Rotating before bounding: six Pauli strings on two qubits

Each site has a spin ½ with Pauli matrices X, Y, Z, and a string is a product of these. Enclose the lowest eigenvalue E₀ of
  (a) H = Y₂ + 2X₁X₂ − 2X₁Z₂ + Z₁Z₂ + X₁Y₂ + 2Y₁Y₂
  (b) H = 2Y₂ + X₁X₂ + X₁Z₂ + Z₁Z₂ − 2X₁Y₂ + Y₁Y₂
  (c) H = −2Y₂ + 2X₁X₂ − X₁Z₂ − Z₁Z₂ + 2X₁Y₂ − 2Y₁Y₂

Bounds, including intermediate ones, are rounded outwards (lower ones down, upper ones up). Percentages come from the rounded numbers as printed.

(a) A sum Σ aP of mutually anticommuting strings squares to Σ a², so it is at least −√(Σ a²). Splitting the terms into such groups,
  2X₁X₂ − 2X₁Z₂ + Y₂ ≥ −√(4 + 4 + 1) = −3
  X₁Y₂ + 2Y₁Y₂ ≥ −√(1 + 4) = −√5
  Z₁Z₂ ≥ −1
and E₀ ≥ −4 − √5 ≥ −6.2361.

A unitary U = exp(iθG/2) keeps the spectrum but changes this bound, so G and θ can be chosen to improve it. A string P that anticommutes with G becomes U†PU = cP + i·sPG, where c = cos θ and s = sin θ. G = Y₁ with c = 0.96, s = −0.28 sends
  2X₁X₂ → 1.92X₁X₂ + 0.56Z₁X₂, −2X₁Z₂ → −1.92X₁Z₂ − 0.56Z₁Z₂, Z₁Z₂ → 0.96Z₁Z₂ − 0.28X₁Z₂, X₁Y₂ → 0.96X₁Y₂ + 0.28Z₁Y₂
and gives H′ = Y₂ + 1.92X₁X₂ + 0.56Z₁X₂ − 2.2X₁Z₂ + 0.4Z₁Z₂ + 0.96X₁Y₂ + 0.28Z₁Y₂ + 2Y₁Y₂.

Grouping again,
  1.92X₁X₂ − 2.2X₁Z₂ + Y₂ ≥ −3.087
  0.56Z₁X₂ + 0.4Z₁Z₂ ≥ −0.689
  0.96X₁Y₂ + 0.28Z₁Y₂ + 2Y₁Y₂ ≥ −2.237
so E₀ ≥ −6.013.

For an upper bound, use the original H and start from the state with X₁Z₂ = 1, Y₁Y₂ = −1. Apply U in turn for
  G = Y₁, c₁ = 3/5, s₁ = −4/5
  G = X₁X₂, c₂ = 15/17, s₂ = −8/17
  G = Z₁, c₃ = 40/41, s₃ = 9/41
Only products of the fixed strings have nonzero means in the starting state, so ⟨Y₂⟩ = c₁s₂ = −24/85, ⟨X₁X₂⟩ = s₁c₃ = −32/41, ⟨X₁Z₂⟩ = c₁c₂c₃ = 360/697, ⟨Z₁Z₂⟩ = s₁ = −4/5, ⟨X₁Y₂⟩ = −s₃ = −9/41, ⟨Y₁Y₂⟩ = −c₃ = −40/41. This gives ⟨H⟩ = −24/85 + 2·(−32/41) − 2·(360/697) − 4/5 − 9/41 + 2·(−40/41) = −497/85 ≤ −5.8470.

Hence −6.013 ≤ E₀ ≤ −5.8470, a gap of 2.8% of the trial energy's depth below the spectrum's mean (at 0). Numerically (uncertified) E₀ ≈ −5.8541, so the lower bound has 96% of the slack.

(b) Grouping the terms,
  X₁Z₂ + Z₁Z₂ + 2Y₂ ≥ −√(1 + 1 + 4) = −√6
  −2X₁Y₂ + Y₁Y₂ ≥ −√(4 + 1) = −√5
  X₁X₂ ≥ −1
and E₀ ≥ −1 − √5 − √6 ≥ −5.6856.

G = X₁Z₂ with c = 0.96, s = 0.28 sends
  2Y₂ → 1.92Y₂ − 0.56X₁X₂, X₁X₂ → 0.96X₁X₂ + 0.28Y₂, Z₁Z₂ → 0.96Z₁Z₂ − 0.28Y₁, −2X₁Y₂ → −1.92X₁Y₂ + 0.56X₂
and gives H′ = 2.2Y₂ + 0.4X₁X₂ + X₁Z₂ + 0.96Z₁Z₂ − 0.28Y₁ − 1.92X₁Y₂ + 0.56X₂ + Y₁Y₂.

Grouping again,
  −0.28Y₁ + 0.4X₁X₂ ≥ −0.489
  0.56X₂ + X₁Z₂ + 0.96Z₁Z₂ + 2.2Y₂ ≥ −2.66
  −1.92X₁Y₂ + Y₁Y₂ ≥ −2.165
so E₀ ≥ −5.314.

For an upper bound, use the original H and take the state (unnormalized, with Z = 1 on ↑):
  (4 + i)|↑↑⟩ + (4 − 5i)|↑↓⟩ − 7|↓↑⟩ + 3i|↓↓⟩ on sites 1 and 2, with ⟨Y₂⟩ = −45/58, ⟨X₁X₂⟩ = −25/58, ⟨X₁Y₂⟩ = 47/58, ⟨X₁Z₂⟩ = −13/58, ⟨Y₁Y₂⟩ = −31/58, ⟨Z₁Z₂⟩ = −16/29
This gives ⟨H⟩ = 2·(−45/58) − 25/58 − 13/58 − 16/29 − 2·(47/58) − 31/58 = −285/58 ≤ −4.9137.

Hence −5.314 ≤ E₀ ≤ −4.9137, a gap of 8.1% of the trial energy's depth below the spectrum's mean (at 0). Numerically E₀ ≈ −4.9301, so the lower bound has 96% of the slack.

(c) Grouping the terms,
  2X₁X₂ − X₁Z₂ − 2Y₂ ≥ −√(4 + 1 + 4) = −3
  2X₁Y₂ − 2Y₁Y₂ ≥ −√(4 + 4) = −2√2
  −Z₁Z₂ ≥ −1
and E₀ ≥ −4 − 2√2 ≥ −6.8285.

G = X₁Z₂ with c = 0.6, s = 0.8 sends
  −2Y₂ → −1.2Y₂ + 1.6X₁X₂, 2X₁X₂ → 1.2X₁X₂ + 1.6Y₂, −Z₁Z₂ → −0.6Z₁Z₂ + 0.8Y₁, 2X₁Y₂ → 1.2X₁Y₂ − 1.6X₂
and gives H′ = 0.4Y₂ + 2.8X₁X₂ − X₁Z₂ − 0.6Z₁Z₂ + 0.8Y₁ + 1.2X₁Y₂ − 1.6X₂ − 2Y₁Y₂.
G = Y₁Z₂ with c = 0.6, s = −0.8 sends
  0.4Y₂ → 0.24Y₂ + 0.32Y₁X₂, −X₁Z₂ → −0.6X₁Z₂ − 0.8Z₁, −0.6Z₁Z₂ → −0.36Z₁Z₂ + 0.48X₁, −1.6X₂ → −0.96X₂ + 1.28Y₁Y₂, −2Y₁Y₂ → −1.2Y₁Y₂ − 1.6X₂
and gives H″ = 0.24Y₂ + 0.32Y₁X₂ + 2.8X₁X₂ − 0.6X₁Z₂ − 0.8Z₁ − 0.36Z₁Z₂ + 0.48X₁ + 0.8Y₁ + 1.2X₁Y₂ − 2.56X₂ + 0.08Y₁Y₂.
G = X₁Z₂ with c = 0.6, s = 0.8 sends
  0.24Y₂ → 0.144Y₂ − 0.192X₁X₂, 2.8X₁X₂ → 1.68X₁X₂ + 2.24Y₂, −0.8Z₁ → −0.48Z₁ + 0.64Y₁Z₂, −0.36Z₁Z₂ → −0.216Z₁Z₂ + 0.288Y₁, 0.8Y₁ → 0.48Y₁ + 0.64Z₁Z₂, 1.2X₁Y₂ → 0.72X₁Y₂ − 0.96X₂, −2.56X₂ → −1.536X₂ − 2.048X₁Y₂
and gives H‴ = 2.384Y₂ + 1.488X₁X₂ + 0.32Y₁X₂ − 0.6X₁Z₂ − 0.48Z₁ + 0.64Y₁Z₂ + 0.424Z₁Z₂ + 0.768Y₁ + 0.48X₁ − 1.328X₁Y₂ − 2.496X₂ + 0.08Y₁Y₂.

Grouping again,
  0.48X₁ + 0.32Y₁X₂ + 0.08Y₁Y₂ ≥ −0.583
  −0.48Z₁ + 0.768Y₁ + 1.488X₁X₂ − 1.328X₁Y₂ ≥ −2.191
  −2.496X₂ − 0.6X₁Z₂ + 0.424Z₁Z₂ + 0.64Y₁Z₂ + 2.384Y₂ ≥ −3.587
so E₀ ≥ −6.361.

For an upper bound, use the original H and take the state:
  (6 − 3i)|↑↑⟩ + (2 + 2i)|↑↓⟩ + 2i|↓↑⟩ − 7|↓↓⟩ on sites 1 and 2, with ⟨Y₂⟩ = 32/53, ⟨X₁X₂⟩ = −38/53, ⟨X₁Y₂⟩ = −25/53, ⟨X₁Z₂⟩ = 8/53, ⟨Y₁Y₂⟩ = 46/53, ⟨Z₁Z₂⟩ = 41/53
This gives ⟨H⟩ = −2·(32/53) + 2·(−38/53) − 8/53 − 41/53 + 2·(−25/53) − 2·(46/53) = −331/53 ≤ −6.2452.

Hence −6.361 ≤ E₀ ≤ −6.2452, a gap of 1.9% of the trial energy's depth below the spectrum's mean (at 0). Numerically E₀ ≈ −6.2748, so the lower bound has 74% of the slack.